Limits on short-range order in an alloy on the oblique lattice

The infinite oblique lattice consists of the integer points (x, y), with metric R² = 3x² + 2xy + 4y². A fraction θ of the sites hold solute atoms (n = 1), and the rest host atoms (n = 0). Each symmetry class of pairs has a mean P = ⟨nᵢnⱼ⟩ and a Warren–Cowley parameter α = (P − θ²)/(θ − θ²).

class | R² | example | pairs per site
1 | 3 | (0,0) to (1,0) | 1
2 | 4 | (0,0) to (0,1) | 1
3 | 5 | (1,0) to (0,1) | 1

Bound α₃ from both sides, over all arrangements with (θ, α₁, α₂) = (1/4, 0.6, 0.75), (1/2, 0.6, 0.25), (1/4, 0, 0), (2/5, −0.05, −0.2) or (1/6, −0.15, 0.75).

An inequality that holds in every state of a small cluster can be averaged over all the cluster's symmetry images. That makes it a linear constraint on the moments (θ, P₁, P₂, P₃) in any configuration, periodic or not. Below, a, b, c, … are the values on a cluster's sites, in order, and brackets give the classes of their pairs. Coexisting domains of periodic structures attain any weighted mean of their moments.

For (1/4, 0.6, 0.75), P = (1 + 3α)/16.
Trivially P₁ ≥ 0, so α₁ ≥ −1/3. Let I be the pure host, with moments (0, 0, 0, 0). Let II be solute atoms only where x − y ≡ 0 mod 3 (3-site cell), with moments (1/3, 0, 0, 0). The mixture (1/4) I + (3/4) II attains it.
On the pair a (0,0), b (1,0) [in class 1], L₁ = ⟨b(1−a)⟩ = θ − P₁ ≥ 0.
P₁ = θ − L₁ ≤ 1/4, so α₁ ≤ 1. Let III be the pure solute, with moments (1, 1, 1, 1). The mixture (3/4) I + (1/4) III attains it.

Now fix α₁ = 0.6, so that P₁ = 7/40.
Trivially P₂ ≥ 0, so α₂ ≥ −1/3. Let IV be solute atoms only where y ≡ 0 mod 2 (2-site cell), with moments (1/2, 1/2, 0, 0). The mixture (17/40) I + (9/40) II + (7/20) IV attains it.
On (0,0), (0,1) [in class 2], L₂ = ⟨b(1−a)⟩ = θ − P₂ ≥ 0.
P₂ = θ − L₂ ≤ 1/4, so α₂ ≤ 1. Let V be solute atoms only where x ≡ 0 mod 2 (2-site cell), with moments (1/2, 0, 1/2, 0). The mixture (27/40) I + (3/20) V + (7/40) III attains it.

Now fix α₂ = 0.75, so that P₁ = 7/40 and P₂ = 13/64.
On the triangle a (0,0), b (1,0), c (0,1) [ab in class 1; ac in 2; bc in 3], the integer N = b+c−a has ⟨N⟩ = θ and ⟨N²⟩ = 3θ − 2P₁ − 2P₂ + 2P₃, so N(N−1) ≥ 0 gives L₃ = θ − P₁ − P₂ + P₃ ≥ 0.
P₃ = P₁ + P₂ + L₃ − θ ≥ 41/320, so α₃ ≥ 7/20. The mixture (201/320) I + (3/20) V + (3/32) IV + (41/320) III attains it.
On the sites of L₃, (a+b−c)(a+b−c−1) ≥ 0 gives L₄ = θ + P₁ − P₂ − P₃ ≥ 0.
P₃ = θ + P₁ − P₂ − L₄ ≤ 71/320, so α₃ ≤ 17/20. Let VI be solute atoms only where x + y ≡ 0 mod 2 (2-site cell), with moments (1/2, 0, 0, 1/2). The mixture (27/40) I + (3/32) VI + (9/160) V + (7/40) III attains it. These bounds on α₃ span 38% of a lone pair's range, −1/3 to 1. They rule out α₃ = 0.

For (1/2, 0.6, 0.25), P = (1 + α)/4, so P₁ = 2/5 and P₂ = 5/16.
P₃ = P₁ + P₂ + L₃ − θ ≥ 17/80, so α₃ ≥ −3/20. The mixture (17/80) I + (1/5) V + (3/8) IV + (17/80) III attains it.
On the sites of L₃, (a−b+c)(a−b+c−1) ≥ 0 gives L₅ = θ − P₁ + P₂ − P₃ ≥ 0.
P₃ = θ − P₁ + P₂ − L₅ ≤ 33/80, so α₃ ≤ 13/20. The mixture (5/16) I + (1/5) VI + (7/40) IV + (5/16) III attains it. These bounds on α₃ span 40% of a lone pair's range, −1 to 1.

For (1/4, 0, 0), P = (1 + 3α)/16, so P₁ = 1/16 and P₂ = 1/16.
Trivially P₃ ≥ 0, so α₃ ≥ −1/3. The mixture (3/8) I + (3/8) II + (1/8) V + (1/8) IV attains it.
P₃ = θ + P₁ − P₂ − L₄ ≤ 1/4, so α₃ ≤ 1. The mixture (9/16) I + (3/8) VI + (1/16) III attains it. These bounds on α₃ span 100% of a lone pair's range, −1/3 to 1.

For (2/5, −0.05, −0.2), P = (4 + 6α)/25, so P₁ = 37/250 and P₂ = 14/125.
Trivially P₃ ≥ 0, so α₃ ≥ −2/3. The mixture (3/50) I + (21/50) II + (28/125) V + (37/125) IV attains it.
P₃ = θ − P₁ + P₂ − L₅ ≤ 91/250, so α₃ ≤ 17/20. The mixture (39/125) I + (63/125) VI + (9/125) IV + (14/125) III attains it. These bounds on α₃ span 91% of a lone pair's range, −2/3 to 1.

For (1/6, −0.15, 0.75), P = (1 + 5α)/36, so P₁ = 1/144 and P₂ = 19/144.
Trivially P₃ ≥ 0, so α₃ ≥ −1/5. The mixture (23/36) I + (1/12) II + (19/72) V + (1/72) IV attains it.
P₃ = θ + P₁ − P₂ − L₄ ≤ 1/24, so α₃ ≤ 1/10. The mixture (97/144) I + (5/72) VI + (1/4) V + (1/144) III attains it. These bounds on α₃ span 25% of a lone pair's range, −1/5 to 1.

The searches whose results were kept took under 0.01 s, with candidate clusters and inequalities already listed.